Local energies of the spin-(3/2, 1) XXZ bond-alternating chain with a field along z

Each cell n ∈ ℤ has spins aₙ and bₙ of lengths 3/2 and 1 (ħ = 1), and

H = Σₙ [aˣₙbˣₙ + aʸₙbʸₙ + 3 aᶻₙbᶻₙ + 1.5 (bˣₙaˣₙ₊₁ + bʸₙaʸₙ₊₁) + 4.5 bᶻₙaᶻₙ₊₁ − aᶻₙ − bᶻₙ].

Bound the ground-state energy per cell, e, by Barta's inequality with Jastrow functions.

Bounds are rounded outwards (lower ones down, upper ones and ⟨H⟩ up), but a fraction's decimal after ≈ is rounded to the nearest. Gaps come from the printed bounds.

Turning every aₙ by π about z leaves no positive off-diagonal element. The ground state is then nonnegative, so for any ψ > 0, e is an average of the local energy Hψ/ψ per cell over configurations, and at least its minimum. For spins of length s and z component m, put ψ = φ Π √binomial(2s, s + m). A step from m to m ± 1 then contributes s ∓ m in place of a square root. A pattern lists the sites in the order a₁, b₁, a₂, … and repeats. In patterns, +, 0 and − are m = 1, 0 and −1. Single and double arrows are m = ±½ and ±3/2.

For φ = 1 the local energy is 8.75 on ⇑+, −5.25 on ⇑0, −19.25 on ⇑−, −0.25 on ↑+, −9.25 on ↓+ and −18.25 on ⇓+, and a search of all patterns finds nothing lower than −19.25.

For φ = Πₙ u^(bᶻₙ) v^((aᶻₙ)²) w^((bᶻₙ)²), lowering aᶻₙ and raising bᶻₙ multiplies φ by u v^(−2aᶻₙ + 1) w^(2bᶻₙ + 1); lowering bᶻₙ and raising aᶻₙ₊₁, by u⁻¹ v^(2aᶻₙ₊₁ + 1) w^(−2bᶻₙ + 1) (with the values before the move).

pattern | local energy | at u = 3/4, v = 2, w = 4/3
⇑+ | 8.75 | 8.7500
⇑0 | −1.5 − 3.75uv⁻²w | −2.4375
⇑− | −11.75 − 7.5uv⁻²w⁻¹ | −12.8047
↑+ | 2.25 − 2.5u⁻¹v²w⁻¹ | −7.7500
↑0 | −0.5 − 1.25u⁻¹v²w − 2.5uw | −11.8889
⇓+ | −10.75 − 7.5u⁻¹v⁻²w⁻¹ | −12.6250

Each piece of the local energy depends on at most two consecutive spins, so a configuration is a path through overlapping words, and the lowest is a cycle. The table shows a few, including the lowest from a search of them all, the pattern ⇑−, so e ≥ −1639/128 ≈ −12.8047.

For φ = Πₙ u^(bᶻₙ) v^(2 aᶻₙbᶻₙ) w^(2 bᶻₙaᶻₙ₊₁), lowering aᶻₙ and raising bᶻₙ multiplies φ by u v^(2aᶻₙ − 2bᶻₙ − 2) w^(−2bᶻₙ₋₁ + 2aᶻₙ₊₁); lowering bᶻₙ and raising aᶻₙ₊₁, by u⁻¹ v^(−2aᶻₙ + 2bᶻₙ₊₁) w^(2bᶻₙ − 2aᶻₙ₊₁ − 2).

pattern | local energy | at u = 3/5, v = 4/5, w = 2/3
⇑+ | 8.75 | 8.7500
⇑0 | −1.5 − 1.5uvw³ − 2.25uv³w | −2.1741
⇑− | −11.75 − 3uv³w⁵ − 4.5uv⁵w³ | −12.13351
↑+ | 2.25 − u⁻¹v⁻¹w − 1.5u⁻¹vw⁻¹ | −2.1389
↑0 | −0.5 − 0.5u⁻¹v⁻³w⁻¹ − 0.75u⁻¹v⁻¹w⁻³ − uv⁻¹w − 1.5uvw⁻¹ | −9.7948
⇓+ | −10.75 − 3u⁻¹v³w⁵ − 4.5u⁻¹v⁵w³ | −11.8153
⇑0↑− | −4.625 − 0.375u⁻¹v⁻⁵w⁻³ − 4uvw³ − 0.75uv⁵w⁻¹ | −11.8524
⇑−↓+ | 1 − u⁻¹vw⁻⁵ − 0.75uvw⁻¹ − 1.5uv³w⁻³ | −11.2202

With words of four spins, the search finds no cycle below the pattern ⇑−, so e ≥ −12.1336.

A matrix-product state of bond dimension 16 gives e ≤ −12.086432. Each row below optimizes one factor for every product of z components of its type, but for the conserved total, whose factor affects only ⟨H⟩ and is tuned for that. Distances count places in the order above. The factors printed above were simplified, so a row of the same type can do better. A gap is the distance to −12.086432 as a fraction of |e| ≈ 12.086432.

products | factors | e ≥ | gap | some lowest patterns | ⟨H⟩ in ψ | time without ⟨H⟩
one site, degree ≤ 2 | 3 | −12.674 | 4.9% | ⇑−, ↑+, ↑0 | −3.080 | 0.01 s
pairs, distance ≤ 1 | 5 | −12.104 | 0.15% | ⇑−, ↑0, ⇓+ | −11.101 | 0.04 s
pairs, distance ≤ 2 | 7 | −12.103 | 0.14% | ⇑−, ↑0, ⇑0↑0 | −10.790 | 0.08 s
pairs, distance ≤ 3 | 9 | −12.099 | 0.10% | ⇑−, ↑0, ⇑0↑− | not computed | 0.6 s
degree ≤ 4, distance ≤ 1 | 14 | −12.0917 | 0.044% | ⇑−, ↑0, ⇓+ | −11.141 | 0.4 s

So local energies and that state give −12.0917 ≤ e ≤ −12.086432. The lower bound comes from the optimized factors of the row “degree ≤ 4, distance ≤ 1”, by a separate certificate that is not printed. For comparison, locally translation-invariant density matrices on five spins give e ≥ −12.086530 (0.9 s), a gap of 0.000098, which is 54 times narrower than the 0.005268 of local energies. Altogether, with those density matrices, −12.086530 ≤ e ≤ −12.086432.